Making a bootstrap see the offset charge of two capacitively coupled Josephson junctions

Superconducting islands 1 and 2 and the ground, 0, are joined by the junctions 1–0 and 2–0 (area 2). A junction of the default area, 1, has capacitance C and Josephson energy 0.25, in units of e²/2C. A further capacitance C joins 1–2. H = 4(n − g)ᵀc⁻¹(n − g) + V, where c is the capacitance matrix in units of C, nⱼ = −i ∂/∂φⱼ counts Cooper pairs, with no cut-off, the offset charges are g = (0.5, 0.5), and
  V = −0.25 cos φ₁ − 0.5 cos φ₂.
Bound the ground energy E₀.

Bounds, including those on the charging energy, ε and the shift, are rounded outwards (lower ones down, upper ones up). Gaps and percentages come from the printed numbers.

Here c = [2, −1; −1, 3], so the charging energy at g = 0 is 2.4n₁² + 1.6n₁n₂ + 1.6n₂². With the offsets it is 2.4n₁² + 1.6n₁n₂ + 1.6n₂² − 3.2n₁ − 2.4n₂ + 1.4. With uⱼ = exp(iφⱼ), n − g has the same commutators as n, so squares alone can't prove more than the ground energy at g = 0. But charges are integers, which makes each of these products P nonnegative:
  n₁(n₁ − 1), n₂(n₂ − 1), (n₁ + n₂ − 1)(n₁ + n₂ − 2), (n₁ − n₂)(n₁ − n₂ − 1)

Subtracting
  1.6n₁(n₁ − 1) + 0.6n₂(n₂ − 1)
leaves the charging energy 0.8n₁² + 1.6n₁n₂ + n₂² − 1.6n₁ − 1.8n₂ + 1.4, which is at least 0.55 for all real n. Its offset can only raise the energy, so E₀ ≥ 0.55 + min ε, where ε is the local energy of any exp F under 0.8n₁² + 1.6n₁n₂ + n₂² + V. Take
  F = 0.2 cos φ₁ + 0.3 cos φ₂
  ∂₁F = −0.2 sin φ₁
  ∂₂F = −0.3 sin φ₂
  ε = −0.061 − 0.09 cos φ₁ − 0.2 cos φ₂ + 0.016 cos 2φ₁ + 0.048 cos(φ₁ + φ₂) − 0.048 cos(φ₁ − φ₂) + 0.045 cos 2φ₂
A sum of squares proves ε ≥ −0.32, so E₀ ≥ 0.23. With more harmonics,
  F = 0.28 cos φ₁ + 0.39 cos φ₂ − 0.01 cos 2φ₁ − 0.01 cos(φ₁ + φ₂) + 0.29 cos(φ₁ − φ₂) − 0.01 cos 2φ₂
  ε = −0.11635 − 0.03712 cos φ₁ − 0.09772 cos φ₂ − 0.00006 cos 2φ₁ + 0.05452 cos(φ₁ + φ₂) − 0.03004 cos(φ₁ − φ₂) + 0.03547 cos 2φ₂ − 0.00448 cos 3φ₁ − 0.01072 cos(2φ₁ + φ₂) + 0.00624 cos(2φ₁ − φ₂) − 0.0115 cos(φ₁ + 2φ₂) + 0.0271 cos(φ₁ − 2φ₂) − 0.0078 cos 3φ₂ + 0.00016 cos 4φ₁ + 0.00032 cos(3φ₁ + φ₂) + 0.00049 cos(2φ₁ + 2φ₂) + 0.00809 cos(2φ₁ − 2φ₂) + 0.00036 cos(φ₁ + 3φ₂) − 0.00116 cos(φ₁ − 3φ₂) + 0.0002 cos 4φ₂
Now ε ≥ −0.23, so E₀ ≥ 0.32. On the charge states (0, 0), (0, 1), (0, 2), (1, 0), (1, 1),
  H = [1.4, −0.25, 0, −0.125, 0; −0.25, 0.6, −0.25, 0, −0.125; 0, −0.25, 3, 0, 0; −0.125, 0, 0, 0.6, −0.25; 0, −0.125, 0, −0.25, 1.4],
and the vector (0.37, 1, 0.1, 0.83, 0.35) gives E₀ ≤ 0.441.

Level L imposes ⟨O†O⟩ ≥ 0 on products of up to L of V's exponentials, or up to L − 1 and one charge, and ⟨O†PO⟩ ≥ 0 on products of up to L − 1. The duals are checked exactly. The gap is the distance to the best upper bound, relative to the shift E₀(g) − E₀(0) ≈ 0.513.

L | free moments | lower bound without P | with P | gap | seconds
1 | 15 | −0.16 | 0.28 | 0.28 | 0.03
2 | 67 | −0.0895 | 0.4150 | 0.019 | 0.2
3 | 167 | −0.08822 | 0.42427 | 9.6×10⁻⁴ | 2
4 | 315 | −0.088191 | 0.424736 | 4.7×10⁻⁵ | 23

A trial state with all |nⱼ| ≤ 15 gives E₀ ≤ 0.424760. At g = 0, the last bound without P and a similar trial state put E₀(0) in [−0.088191, −0.088189], so the shift lies in [0.512925, 0.512951].

kept at level 2 (selected cases) | lower bound | part of the full gain
no P | −0.0895 | 0%
only ⟨P⟩ ≥ 0 | 0.3674 | 90.6%
only single islands' P | 0.4150 | 100%
only P = n₁(n₁ − 1) | 0.3322 | 83.6%
only P = n₂(n₂ − 1) | 0.0978 | 37.1%
only P = (n₁ + n₂ − 1)(n₁ + n₂ − 2) | −0.0895 | 0%
everything | 0.4150 | 100%

The last optimum without P has ⟨n⟩ = g, and its least ⟨P⟩ is ⟨n₁(n₁ − 1)⟩ = −0.24, which no integer charge allows.

As the first offset varies, with the products P shifted to follow it:

g₁ | E₀, from level 2 and a trial state
0 | [0.11684, 0.11764]
0.1 | [0.1275, 0.1286]
0.2 | [0.1627, 0.1645]
0.3 | [0.2281, 0.2311]
0.4 | [0.3266, 0.3311]